Delsarte–Yudin and Cohn–Woo three-point bounds for 14 particles on the sphere S² with the Riesz repulsion 1/r⁴

N = 14 classical particles lie on the unit sphere in ℝ³, and r is the chord between two. The energy E sums 1/r⁴ over all 91 pairs, and E₀ is its minimum.

Bounds are rounded outwards (lower ones down, upper ones up). The percentages that pairs and triples leave or close come from the printed bounds, and shares of the slack are rounded so that they add up.

With t = x·y = 1 − r²/2, a pair has f(t) = 1/(2 − 2t)². The zonal polynomials of S² are P₁ = t, P₂ = (3t² − 1)/2, P₃ = (5t³ − 3t)/2, P₄ = (35t⁴ − 30t² + 3)/8, P₅ = (63t⁵ − 70t³ + 15t)/8, P₆ = (231t⁶ − 315t⁴ + 105t² − 5)/16, … By the addition theorem, each structure factor S_k = 1 + (1/7) Σ_pairs P_k(t) is a sum of squares. For h = Σ c_k P_k,
E = 98 c₀ − 7 h(1) + Σ_pairs (f − h) + 7 Σ_(k≥1) c_k S_k,
so E₀ ≥ 98 c₀ − 7 h(1) if h ≤ f and c₁, c₂, … ≥ 0.

Where should h touch f? The uniform moments are ⟨t^j⟩ = 0, 1/3, 0, 1/5, 0, 1/7, … If S₁ to S_m vanished, a particle's 13 partners would have Σ t^j = 14⟨t^j⟩ − 1 = −1, 11/3, −1, 9/5, −1, 1, … up to j = m. Rule m, the Gauss or Radau quadrature for these sums, puts w partners at each root t of a polynomial. As f's derivatives are nonnegative, its Hermite interpolant there is an h ≤ f. Each has c_k ≥ 0, and proves E₀ ≥ 7 Σ w f. The last column is the rule's own 1 + Σ w P_(m+1)(t), which no real configuration can make negative. All entries are calculated from the unrounded t and w.
m | polynomial | t (w) | f(t) | lower bound | S_(m+1)
1 | 13t + 1 | −1/13 (13) | 0.2156 | 19.6 | −5.4
2 | (t + 1)(9t − 2) | −1 (3.18), 2/9 (9.82) | 0.06250, 0.4133 | 29.7 | −5.2
3 | 15t² + 3t − 4 | −0.626 (6.21), 0.426 (6.79) | 0.09456, 0.7588 | 40.15 | −2.7
4 | (t + 1)(10t² − t − 2) | −1 (1.3), −2/5 (6.17), 1/2 (5.53) | 0.06250, 0.1276, 1.000 | 44.79 | −1.5
5 | 25t³ + 15t² − 9t − 3 | −0.857 (2.58), −0.267 (5.36), 0.524 (5.05) | 0.07252, 0.1557, 1.103 | 46.17 | 1.8
At m = 6, the rule has a root outside (−1, 1). Rule 5 has S₇ = 4.8, S₈ = −0.80, S₉ = −0.64, S₁₀ = 1.2, S₁₁ = 0.39. Imposing S_k ≥ 0 up to k = 20 gives 46.369.

For an explicit h of degree 5, round the nodes to −0.9, −0.9, −0.3, −0.3, 0.5, 0.5 (doubled where h is tangent). Calculated unrounded and shown to 4 decimals, f's divided differences are
order 0: 0.0693, 0.0693, 0.1479, 0.1479, 1, 1
order 1: 0.0729, 0.1311, 0.2276, 1.0651, 4
order 2: 0.0971, 0.1608, 1.0469, 3.6686
order 3: 0.1062, 0.6329, 3.2772
order 4: 0.3763, 1.8888
order 5: 1.0803
h = 0.0693 + 0.0729(t + 0.9) + 0.0971(t + 0.9)² + 0.1062(t + 0.9)²(t + 0.3) + 0.3763(t + 0.9)²(t + 0.3)² + 1.0803(t + 0.9)²(t + 0.3)²(t − 0.5)
= 0.2273 + 0.3635t + 0.6955t² + 1.8519t³ + 2.4289t⁴ + 1.0803t⁵
= 0.945 + 1.9376 P₁ + 1.8517 P₂ + 1.2209 P₃ + 0.5552 P₄ + 0.1372 P₅.
Here f − h = (t + 0.9)²(t + 0.3)²(t − 0.5)² f⁽⁶⁾(ξ)/720 ≥ 0, h(1) = 6.65 and E₀ ≥ 46.0.

Could real particles follow rule 5? Call its shells A, B, C. The polynomials ℓ_a = Σ ℓ_ak P_k that are 1 on shell a and 0 on the others are 0.2375 − 0.3154 P₁ + 0.8192 P₂, 0.2478 − 0.7133 P₁ − 1.4294 P₂, 0.5147 + 1.0288 P₁ + 0.6102 P₂. Sums of their products would be uniform averages, so a pair in shell c, at t, would carry 14 Σ ℓ_ak ℓ_bk P_k(t)/n_k − ℓ_a(1)δ_bc − ℓ_b(1)δ_ac triangles with the other sides a and b, where n_k = 1, 3, 5 counts harmonics. The table uses the unrounded t and ℓ, and takes each triangle on one of its sides.
ab on c | Gram determinant | count
AA on A | −2.459 | 0.038
AB on A | −0.932 | −0.151
AC on A | 0.027 | 1.696
BB on A | 0.001 | 2.263
BC on A | 0.16 | 3.252
CC on A | −0.754 | 0.104
BB on B | 0.747 | 1.768
BC on B | 0.657 | 1.507
CC on B | 0.233 | 1.979
CC on C | 0.464 | 1.898
The count is negative for AB on A. The count is positive, although a negative determinant forbids the triangle, for AA on A and CC on A.

For three distinct particles x, y, z let u = x·y, v = x·z, p = y·z − uv and q = (1 − u²)(1 − v²). The zonal polynomials of the azimuths about x become Q₀ = 1, Q₁ = p, Q₂ = 2p² − q, Q₃ = 4p³ − 3pq, Q₄ = 8p⁴ − 8p²q + q², Q₅ = 16p⁵ − 20p³q + 5pq², … Averaged over triples, M_k[i, j] = 12⟨u^i v^j Q_k⟩ + ⟨u^(i+j) (1 − u²)^k⟩ is positive semidefinite, by the same addition theorem, and the Gram determinant requires q ≥ p². A semidefinite program adds this up to total degree D, and interval arithmetic verifies its bound.
D | moments | nearest shells t (w) with w > 0.06, uncertified | lower bound | seconds
10 | 66 | …, −0.45 (2.7), −0.33 (0.5), −0.13 (2.8), 0.43 (0.5), 0.54 (4.5) | 46.530 | 0.2
12 | 101 | …, −0.45 (1.5), −0.2 (3.6), 0.2 (0.3), 0.49 (2.6), 0.57 (2.3) | 46.896 | 0.9
14 | 146 | …, −0.4 (2.3), −0.18 (2.9), 0.31 (0.6), 0.52 (3.7), 0.6 (0.9) | 47.026 | 3.5
16 | 203 | …, −0.24 (3.5), 0.01 (0.5), 0.43 (1.7), 0.56 (3.2), 0.64 (0.1) | 47.168 | 21

The best of 1000 numerical descents has, numerically, the point group D6d, 2 kinds of site (12 + 2) and the Delaunay coordinations 5 (×12), 6 (×2). Its pairs lie at t = −1 (×1), −0.893 (×12), −0.602 (×6), −0.446 (×12), −0.202 (×12), −0.199 (×12), 0.446 (×12), 0.495 (×12), 0.599 (×12), where f = 0.06250, 0.06979, 0.09735, 0.1196, 0.1731, 0.1740, 0.8140, 0.9808, 1.558 (at the unrounded t). Its verified energy gives 47.168 ≤ E₀ ≤ 47.315. Pairs alone leave 2.0% of the upper bound. Triples close 17.0% of that at D = 10, 55.7% at D = 12, 69.5% at D = 14 and 84.5% at D = 16, leaving 0.31%.

At D = 12 the gain over pairs (uncertified) falls to 92% without q ≥ p², 93% without M₀, under 1% without M₁, 42% without M₂, 52% without M₃ and 67% without M₄. It stays above 95% without M₅. These tests don't cover the other constraints. At D = 16, S₁ to S₉ are 0.00016, 0.0057, 0.0022, 0.010, 0.047, 2.4, 3.1, 0.16, 0.11 in the relaxed optimum and 0, 0.013, 0, 0.0098, 0, 2.5, 3.2, 0.013, 0.081 in the trial. On the trial, the certificate's slack comes from M₁ (37%), penalized triangles (28%), M₃ (19%) and smaller terms (16%). No pair's slack can exceed the gap, so interval bounds on it show that a ground state has every r ≥ 0.63.